Bounds on the spin states of a dimer of face-sharing t₂g ions with 10 electrons

The cluster has six orbitals and 10 electrons, with model parameters in eV:
- ion A: orbitals a, e and e′ at ε = 0; U = 1.5, J = 0.3
- ion B: orbitals a, e and e′ at ε = −2; U = 1.5, J = 0.3
Each atom has Σ εᵢnᵢ + U Σ nᵢ↑nᵢ↓, plus Kanamori's (U − 5J/2)nᵢnⱼ − 2J Sᵢ·Sⱼ + J(c†ᵢ↑c†ᵢ↓cⱼ↓cⱼ↑ + h.c.) for each pair of its orbitals. The hopping −t Σσ (c†ᵢσ cⱼσ + h.c.) has t = 0.8 for A(a)–B(a); t = −0.2 for A(e)–B(e) and A(e′)–B(e′).

E(S) is this finite model's lowest energy with total spin S, measured from 6.6 eV, the rounded minimum without hopping. Which spin is lowest, and how much of the Hilbert space does a proof need?

Bounds are rounded outwards (lower ones down, upper ones up, after a tiny safety margin that can shift even round values). Differences and percentages come from the printed numbers.

Write n(s) for an atom with n electrons and spin s. The atomic multiplets used below are
- A: 4(1) at 5.1; 4(0) at 5.7 and 6.6; 5(1/2) at 9; 6(0) at 13.5
- B: 4(1) at −2.9; 4(0) at −2.3 and −1.4; 5(1/2) at −1; 6(0) at 1.5

Sort the states of spin S into classes by the multiplet on each atom. If a state's parts have lengths xₖ, then ⟨H⟩ ≥ Σ fₖxₖ² − 2Σ τₖₗxₖxₗ, where fₖ is class k's atomic energy and τₖₗ, for l < k, is the norm of the hopping between two classes. So this comparison matrix's lowest eigenvalue bounds E(S) from below. H also conserves the parity of the electron count in each of {A(a), B(a)}, {A(e), B(e)} and {A(e′), B(e′)}, so each parity sector can have its own matrix, and E(S) is at least the least of their bounds. Numerically a lowest state lies in (even, even, even) for S = 0 and (odd, even, odd) for S = 1. There the matrix has five classes for S = 0 and three classes for S = 1.

class | A B | f | τ to earlier rows, S = 0 | τ to earlier rows, S = 1 | x² at the bound, S = 1 | true weight
1 | 4(1) 6(0) | 0 | no such state | – | 0.796 | 0.817
2 | 4(0) 6(0) | 0.6 | – | no such state | – | –
3 | 5(1/2) 5(1/2) | 1.4 | 0.938 to 2 | 0.825 to 1 | 0.197 | 0.181
4 | 4(0) 6(0) | 1.5 | 0.693 to 3 | no such state | – | –
5 | 6(0) 4(1) | 4 | no such state | 0.825 to 3 | 0.007 | 0.002
6 | 6(0) 4(0) | 4.6 | 0.938 to 3 | no such state | – | –
7 | 6(0) 4(0) | 5.5 | 0.693 to 3 | no such state | – | –

With their entries unrounded, the matrices' lowest eigenvalues are at least −0.2195 and −0.4106. Next, keep all states below a cut in f. Alone they give an upper bound. Keeping their coupling to the rest, whose own block is replaced by floors from its comparison matrix, gives a lower bound. For S = 1 the cuts keep 3 and 12 of 15 states. The last row is a verified diagonalization, and the others took 0.06 s in all.

method | E(0) | E(1)
classes by charge alone | ≥ −0.294 | ≥ −0.411
classes by multiplet | ≥ −0.220 | ≥ −0.411
classes by multiplet and parity | ≥ −0.220 | ≥ −0.411
cut at 1 eV | [−0.220, 0.601] | [−0.411, 0.001]
cut at 3 eV | [−0.192, −0.098] | [−0.389, −0.381]
all states | [−0.1913, −0.1912] | [−0.3883, −0.3882]

For S = 1 the multiplet bound in the sector shown misses the last row's upper end by 0.0224 eV, or 5.8% of |E(1)|, which measures the gain from hopping. Making the true state's couplings between classes all negative changes nothing, so the slack comes from its parts not attaining the norms and floors. The ground state is a triplet, and the singlet is 196.9 to 197.1 meV higher. Given its upper bound, the rows down to classes by charge alone already exclude the other spin shown.

With every hopping scaled, the bound by multiplet and parity and a numerical eigenvector give these brackets.

factor | E(0) | E(1) | width/|E(1)|
0.25 | [0.53266, 0.53332] | [−0.02995, −0.02977] | 0.60%
0.5 | [0.3479, 0.3540] | [−0.1154, −0.1130] | 2.1%
1.5 | [−0.900, −0.845] | [−0.810, −0.742] | 9.2%
2 | [−1.629, −1.548] | [−1.266, −1.135] | 12%